Sharing out the kinetic energy in H₆⁵⁺ as a piece of the face-centred cubic lattice

Nuclei 1–6, each of charge 1, are fixed at (0,1,1), (0,2,0), (1,0,1), (1,1,0), (1,1,2) and (2,2,2), in units of 1.2/√2. An electron in ℝ³, at distances r₁, …, r₆ from them, has H = −½Δ − 1/r₁ − … − 1/r₆ in atomic units. How well do fragments of fewer than 6 nuclei bound its ground energy E from below?

Bounds are rounded outwards (lower ones down, upper ones up). Gaps, and the percentages of them closed, come from the printed bounds.

The point group is C₁, and no two sites are equivalent. The distances are
site | to 1 | to 2 | to 3 | to 4 | to 5 | to 6
1 | 0 | 1.2 | 1.2 | 1.2 | 1.2 | 2.08
2 | 1.2 | 0 | 2.08 | 1.2 | 2.08 | 2.4
3 | 1.2 | 2.08 | 0 | 1.2 | 1.2 | 2.08
4 | 1.2 | 1.2 | 1.2 | 0 | 1.70 | 2.08
5 | 1.2 | 2.08 | 1.2 | 1.70 | 0 | 1.2
6 | 2.08 | 2.4 | 2.08 | 2.08 | 1.2 | 0

If H is an average of Hamiltonians with charges on fewer sites, E is at least the average of their ground energies, since H's ground state is a trial state for each of these fragments. Single atoms do best with charge 6 each and the weights 1/6, 1/6, 1/6, 1/6, 1/6 and 1/6, which gives E ≥ −18. For more sites, a search with linear programs picks weights, and charges in steps of 0.5. Beyond pairs it skips some sets of sites, favouring the most spread out. Pairs are certified in spheroidal coordinates, larger fragments by Birman–Schwinger.

With nearest-neighbour pairs:
−½Δ − 3/r₁ − 3/r₃ (sites 1.2 apart) ≥ −7.520, weight 1/3
−½Δ − 3/r₂ − 3/r₄ (sites 1.2 apart) ≥ −7.520, weight 1/3
−½Δ − 3/r₅ − 3/r₆ (sites 1.2 apart) ≥ −7.520, weight 1/3
The charges add up: (1/3)(3) = 1 on {1}; (1/3)(3) = 1 on {2}; (1/3)(3) = 1 on {3}; (1/3)(3) = 1 on {4}; (1/3)(3) = 1 on {5}; (1/3)(3) = 1 on {6}. So E ≥ −(1/3)(7.520) − (1/3)(7.520) − (1/3)(7.520) ≥ −7.520.

With all pairs:
−½Δ − 3/r₁ − 3/r₆ (sites 2.08 apart) ≥ −6.034, weight 1/3
−½Δ − 3/r₂ − 3/r₃ (sites 2.08 apart) ≥ −6.034, weight 1/3
−½Δ − 3/r₄ − 3/r₅ (sites 1.70 apart) ≥ −6.475, weight 1/3
The charges add up: (1/3)(3) = 1 on {1}; (1/3)(3) = 1 on {2}; (1/3)(3) = 1 on {3}; (1/3)(3) = 1 on {4}; (1/3)(3) = 1 on {5}; (1/3)(3) = 1 on {6}. So E ≥ −(1/3)(6.034) − (1/3)(6.034) − (1/3)(6.475) ≥ −6.181.

With triples:
−½Δ − 2/r₁ − 2/r₃ − 2/r₆ (sites 1.2, 2.08, 2.08 apart) ≥ −5.070, weight 1/6
−½Δ − 2/r₁ − 2/r₄ − 2/r₆ (sites 1.2, 2.08, 2.08 apart) ≥ −5.070, weight 1/3
−½Δ − 2.5/r₂ − 2/r₃ − 2/r₅ (sites 2.08, 2.08, 1.2 apart) ≥ −5.389, weight 1/3
−½Δ − 1/r₂ − 2/r₄ − 2/r₅ (sites 1.2, 2.08, 1.70 apart) ≥ −4.180, weight 1/6
The charges add up: (1/6)(2) + (1/3)(2) = 1 on {1}; (1/3)(2.5) + (1/6)(1) = 1 on {2}; (1/6)(2) + (1/3)(2) = 1 on {3}; (1/3)(2) + (1/6)(2) = 1 on {4}; (1/3)(2) + (1/6)(2) = 1 on {5}; (1/6)(2) + (1/3)(2) = 1 on {6}. So E ≥ −(1/6)(5.070) − (1/3)(5.070) − (1/3)(5.389) − (1/6)(4.180) ≥ −5.028.

With quadruples:
−½Δ − 2/r₁ − 1/r₂ − 2/r₃ − 2/r₆ (sites 1.2, 1.2, 2.08, 2.08, 2.4, 2.08 apart) ≥ −5.756, weight 1/2
−½Δ − 1/r₂ − 2/r₄ − 2/r₅ (sites 1.2, 2.08, 1.70 apart) ≥ −4.180, weight 1/2
The charges add up: (1/2)(2) = 1 on {1}; (1/2)(1) + (1/2)(1) = 1 on {2}; (1/2)(2) = 1 on {3}; (1/2)(2) = 1 on {4}; (1/2)(2) = 1 on {5}; (1/2)(2) = 1 on {6}. So E ≥ −(1/2)(5.756) − (1/2)(4.180) ≥ −4.968.

All 6 nuclei together, with 8 Sturmian shells each, give −4.464 ≤ E ≤ −4.453 in 2.1 s. Gaps are measured from −4.453.
fragments | site sets tried | lower | gap/(−E) | previous gap closed | added time
atoms | 6 | −18 | 304% | – | –
nearest-neighbour pairs | 8 | −7.520 | 69% | 77% | 0.1 s
all pairs | 15 | −6.181 | 39% | 44% | 0.3 s
triples | 9 | −5.028 | 13% | 67% | 9.5 s
quadruples | 6 | −4.968 | 12% | 10% | 17 s

By weight, the chosen pairs are 1.95 apart, against 1.61 over all 15 pairs. Searching again without one pair takes −6.181 to −6.530 for {1,6}, −6.530 for {2,3} and −6.530 for {4,5}. The pair bound lets each fragment choose its own state, with these uncertified moments:
state | ⟨−½Δ⟩ | ⟨1/r⟩ at 1 | ⟨1/r⟩ at 2 | ⟨1/r⟩ at 3 | ⟨1/r⟩ at 4 | ⟨1/r⟩ at 5 | ⟨1/r⟩ at 6
{1,6}, charges 3, 3 | 4.17 | 1.70 | – | – | – | – | 1.70
{2,3}, charges 3, 3 | 4.17 | – | 1.70 | 1.70 | – | – | –
{4,5}, charges 3, 3 | 3.99 | – | – | – | 1.74 | 1.74 | –
all 6 | 1.2 | 1.21 | 0.774 | 1.02 | 1.05 | 0.993 | 0.601
On average they pay 4.11 of kinetic energy for 10.3 of attraction, where the real state pays 1.2 for 5.7.

The nuclei repel by at least 10.07, so the −7.520 from nearest-neighbour pairs, unlike the atoms' bound, puts this geometry above −0.5, the energy of hydrogen and 5 distant bare nuclei.